Critical couplings of the well r²/(1 + r)¹⁰, from Birman–Schwinger traces

In the continuum in three dimensions, H = −∇² − g v(r) (ħ = 1, mass ½), with v(r) = r²/(1 + r)¹⁰. Bound states with ℓ = 0 appear at couplings g₁ < g₂ < …. Bound the first two from the sums Tₙ = Σⱼ gⱼ⁻ⁿ, then repeat for v multiplied by 1/(1 + r)² and for v multiplied by r/(1 + r).

Bounds are rounded outwards (lower ones down, upper ones up). Percentages come from the printed numbers.

At zero energy the reduced radial function obeys f″ = −g v f. Starting from f(∞) = 1, it is regular when the Jost function D(g), its value at r = 0, vanishes. With y = 1 + r and f = Σ(−g)ⁿfₙ, f₀ = 1, the step from v fₙ to fₙ₊₁ turns y^(−p) into y^(2−p)/((p − 1)(p − 2)). With D = Σ(−g)ⁿdₙ:

v f₀ = 1/y⁸ − 2/y⁹ + 1/y¹⁰
f₁ = 1/(42y⁶) − 1/(28y⁷) + 1/(72y⁸)
d₁ = 1/42 − 1/28 + 1/72 = 1/504 ≈ 0.001984127
v f₁ = 1/(42y¹⁴) − 1/(12y¹⁵) + 55/(504y¹⁶) − 4/(63y¹⁷) + 1/(72y¹⁸)
f₂ = 1/(6552y¹²) − 1/(2184y¹³) + 11/(21168y¹⁴) − 1/(3780y¹⁵) + 1/(19584y¹⁶)
d₂ = 1/6552 − 1/2184 + 11/21168 − 1/3780 + 1/19584 = 19/20791680 ≈ 9.138271×10⁻⁷
d₃ ≈ 1.829686×10⁻¹⁰, d₄ ≈ 2.039386×10⁻¹⁴, d₅ ≈ 1.446134×10⁻¹⁸

Decimals are shown rounded, and later steps use unrounded values. D is the determinant Π(1 − g/gⱼ) of a positive kernel, so T₁ = d₁, T₂ = d₁T₁ − 2d₂, and so on by Newton's identities:

T₂ = 1/254016 − 19/10395840 = 37/17542980 ≈ 2.109106×10⁻⁶
T₃ = 37/8841661920 − 19/10479006720 + 15361/27984769612800 ≈ 2.920490×10⁻⁹
T₄ ≈ 5.794624×10⁻¹² − 1.927358×10⁻¹² + 3.630329×10⁻¹³ − 8.157542×10⁻¹⁴ ≈ 4.148723×10⁻¹²
T₅ ≈ 5.915437×10⁻¹⁵

Positivity means Tₙ^(−1/n) < g₁ < Tₙ₋₁/Tₙ. By Bonferroni's inequalities, the first zero of D cut off at order n is a lower bound for odd n and an upper one for even n. A validated node count gives 700.83407 < g₁ < 700.83408, and brackets give each printed bound's relative error, from the middle of that interval.

n | Tₙ^(−1/n) | Tₙ₋₁/Tₙ | zero at order n
1 | 504 (28%) | none | 504 (28%)
2 | 688 (1.8%) | 941 (34%) | 796 (14%)
3 | 699.5 (0.19%) | 723 (3.2%) | 696.0 (0.69%)
4 | 700.68 (0.022%) | 704.0 (0.45%) | 701.09 (0.037%)
5 | 700.813 (0.0030%) | 701.34 (0.072%) | 700.8254 (0.0012%)

Four traces also define a 2×2 Ritz problem, (T₁ − gT₂)(T₃ − gT₄) = (T₂ − gT₃)², or g² − 9382.563g + 6096473 = 0. Its roots G₁ ≈ 702.34 and G₂ ≈ 8680.2 give g₁ ≤ 702.4, 2.0 times closer than T₃/T₄, and g₂ ≤ 8681. Taking G₂⁻⁴ ≈ 1.76×10⁻¹⁶ out of T₄ raises that trace's bound from 700.6826 to g₁ ≥ 700.6901, which removes 5.0% of its error. Taking G₁⁻² ≈ 2.0272×10⁻⁶ out of T₂ gives g₂ ≥ 3494, which is 15% below the node count's g₂ ≈ 4114.5.

For v multiplied by 1/(1 + r)²:
v f₀ = 1/y¹⁰ − 2/y¹¹ + 1/y¹²
f₁ = 1/(72y⁸) − 1/(45y⁹) + 1/(110y¹⁰)
d₁ = 1/72 − 1/45 + 1/110 = 1/1320 ≈ 0.0007575758
v f₁ = 1/(72y¹⁸) − 1/(20y¹⁹) + 89/(1320y²⁰) − 4/(99y²¹) + 1/(110y²²)
f₂ = 1/(19584y¹⁶) − 1/(6120y¹⁷) + 89/(451440y¹⁸) − 1/(9405y¹⁹) + 1/(46200y²⁰)
d₂ = 1/19584 − 1/6120 + 89/451440 − 1/9405 + 1/46200 = 277/2148854400 ≈ 1.289059×10⁻⁷
d₃ ≈ 9.445801×10⁻¹², d₄ ≈ 3.836076×10⁻¹⁶
T₂ = 1/1742400 − 277/1074427200 = 467/1477337400 ≈ 3.161092×10⁻⁷
T₃ = 467/1950085368000 − 277/2836487808000 + 597791/21095475553152000 ≈ 1.701581×10⁻¹⁰
T₄ ≈ 1.2890766×10⁻¹³ − 4.074834×10⁻¹⁴ + 7.15591×10⁻¹⁵ − 1.53443×10⁻¹⁵ ≈ 9.378080×10⁻¹⁴
Then g² − 24967.74g + 4.193133×10⁷ = 0, so 1807.07 ≤ g₁ ≤ 1810.8 and, from T₂, 9483 ≤ g₂ ≤ 23157.

For v multiplied by r/(1 + r):
v f₀ = 1/y⁸ − 3/y⁹ + 3/y¹⁰ − 1/y¹¹
f₁ = 1/(42y⁶) − 3/(56y⁷) + 1/(24y⁸) − 1/(90y⁹)
d₁ = 1/42 − 3/56 + 1/24 − 1/90 = 1/1260 ≈ 0.0007936508
v f₁ = 1/(42y¹⁴) − 1/(8y¹⁵) + 23/(84y¹⁶) − 101/(315y¹⁷) + 89/(420y¹⁸) − 3/(40y¹⁹) + 1/(90y²⁰)
f₂ = 1/(6552y¹²) − 1/(1456y¹³) + 23/(17640y¹⁴) − 101/(75600y¹⁵) + 89/(114240y¹⁶) − 1/(4080y¹⁷) + 1/(30780y¹⁸)
d₂ = 1/6552 − 1/1456 + 23/17640 − 101/75600 + 89/114240 − 1/4080 + 1/30780 = 3739/26665329600 ≈ 1.402195×10⁻⁷
d₃ ≈ 1.064319×10⁻¹¹, d₄ ≈ 4.472497×10⁻¹⁶
T₂ = 1/1587600 − 3739/13332664800 = 1553/4444221600 ≈ 3.494425×10⁻⁷
T₃ = 1553/5599719216000 − 3739/33598315296000 + 1357067/42501868849440000 ≈ 1.979796×10⁻¹⁰
T₄ ≈ 1.5712665×10⁻¹³ − 4.899867×10⁻¹⁴ + 8.44698×10⁻¹⁵ − 1.78900×10⁻¹⁵ ≈ 1.147860×10⁻¹³
Then g² − 23948.73g + 3.826180×10⁷ = 0, so 1718.03 ≤ g₁ ≤ 1721.4 and, from T₂, 9141 ≤ g₂ ≤ 22228.

In these two cases node counts give g₁ ≈ 1807.38 and 1718.31, and g₂ ≈ 11109 and 10695, so g₂/g₁ goes from 5.87 to 6.15 and 6.22. Bargmann's 1/T₁ now falls short of g₁ by 27% and 27%, and T₂^(−1/2) by 1.6% and 1.6%.